Thermal correlation of the spin-½ XXZ model on the square lattice at T = 6

The infinite square lattice has a site at each integer (x,y). Bonds join sites that differ by (1,0) or (0,1). Each site has Pauli matrices X, Y, Z, and H is the sum of XᵢXⱼ + YᵢYⱼ + (1/2) ZᵢZⱼ over bonds. Bound ⟨X₁X₂⟩, where spin 1 is on the site at (0,0) and spin 2 is on the site at (1,0), in any equilibrium state at temperature T = 6 that has all of H's symmetries.

Bounds are rounded outwards (lower ones down, upper ones up), unless marked "about". Gaps come from the printed numbers.

In equilibrium no local operator a can lower the free energy, which gives the energy–entropy balance ⟨a†[H,a]⟩/T ≥ ⟨a†a⟩ ln(⟨a†a⟩/⟨aa†⟩). The right side is convex, and so at least its tangent (1 + t)⟨a†a⟩ − c⟨aa†⟩ whenever c ≥ eᵗ.

Number the nearby sites 3 = (−1,0), 4 = (0,1), 5 = (0,−1), 6 = (2,0), 7 = (1,1), 8 = (1,−1). Then [H, X₁] = −2iZ₁Y₂ − 2iZ₁Y₃ + iY₁Z₂ + iY₁Z₃ − 2iZ₁Y₄ − 2iZ₁Y₅ + iY₁Z₄ + iY₁Z₅ and [H, Z₁] = −2iY₁X₂ − 2iY₁X₃ + 2iX₁Y₂ + 2iX₁Y₃ − 2iY₁X₄ − 2iY₁X₅ + 2iX₁Y₄ + 2iX₁Y₅, and so on. Symmetry, with complex conjugation, reduces the averages needed below to m₁ = ⟨X₁X₂⟩, m₂ = ⟨Z₁Z₂⟩, m₃ = ⟨X₂X₃⟩, m₄ = ⟨X₂X₄⟩, m₅ = ⟨Z₂Z₃⟩ and m₆ = ⟨Z₂Z₄⟩. Each inequality is scaled to whole numbers.

For a lower bound:
a = X₁X₂ + Y₁Y₂ − Z₁Z₂ has ⟨a†a⟩ = 3 + 4m₁ − 2m₂, ⟨aa†⟩ = 3 + 4m₁ − 2m₂ and ⟨a†[H,a]⟩ = −48m₁ − 12m₂ − 16m₃ − 32m₄ + 4m₅ + 8m₆, and with t = 0, c = 1 gives −12m₁ − 3m₂ − 4m₃ − 8m₄ + m₅ + 2m₆ ≥ 0.
a = X₂ − X₁ − iY₁Z₂ + iZ₁Y₂ has ⟨a†a⟩ = 4 − 8m₁ − 4m₂, ⟨aa†⟩ = 4 + 4m₂ and ⟨a†[H,a]⟩ = 12 − 72m₁ − 24m₂ + 16m₃ + 32m₄ + 4m₅ + 8m₆, and with t = 3/2, c = 9/2 gives 15 + 12m₁ + 36m₂ + 4m₃ + 8m₄ + m₅ + 2m₆ ≥ 0.
a = Z₂ − iX₁Y₂ + iY₁X₂ − Z₁ has ⟨a†a⟩ = 4 − 8m₁ − 4m₂, ⟨aa†⟩ = 4 + 8m₁ − 4m₂ and ⟨a†[H,a]⟩ = 16 − 80m₁ − 28m₂ + 16m₃ + 32m₄ + 4m₅ + 8m₆, and with t = 3/2, c = 9/2 gives 16 + 64m₁ − 19m₂ + 4m₃ + 8m₄ + m₅ + 2m₆ ≥ 0.
The positive operator (1 − X₂X₄)(1 − Y₂Y₄) gives 1 − 2m₄ − m₆ ≥ 0.
The positive operator (1 − X₂X₃)(1 − Y₂Y₃) gives 1 − 2m₃ − m₅ ≥ 0.
Added with weights 4, 4, 7, 28, 14, these make 214 + 448m₁ − m₂ + m₅ + 2m₆ ≥ 0. As no m exceeds 1 in size, m₁ ≥ −109/224, about −0.487.

For an upper bound:
a = Z₂ has ⟨a†a⟩ = 1, ⟨aa†⟩ = 1 and ⟨a†[H,a]⟩ = −16m₁, and with t = 0, c = 1 gives −m₁ ≥ 0.
So m₁ ≤ 0.

Imposing this for every a on k connected sites, at 12 equally spaced t up to ±1.1, with stationarity and positive density matrices on k + 1 sites, is a semidefinite program. Gaps are relative to the size of a 14-site cluster's uncertified −0.17.
k | shapes of k sites | unknown averages | m₁ ≥ | m₁ ≤ | gap | time
1 | 1 | 2 | −1.000 | 0.002 | 589% | 0.06 s
2 | 1 | 6 | −0.509 | −0.051 | 269% | 0.09 s
3 | 2 | 53 | −0.378 | −0.085 | 172% | 1 s
The short lower bound above beats the row k = 2, whose grid lacks its t = 0 and 3/2.

At k = 3, the range is [−0.627, 0.656] without the balance inequalities, [−0.627, −0.085] with only the negative t, [−0.378, −0.078] with only the positive t, and [−0.433, −0.084] with four t up to ±0.9. Leaving out stationarity changes neither end by as much as 0.001. At other temperatures, with the t spaced to suit, it is [−0.051, −0.036] at T = 24, [−0.130, −0.061] at T = 12, [−0.626, −0.102] at T = 3 and [−0.627, −0.110] at T = 3/2.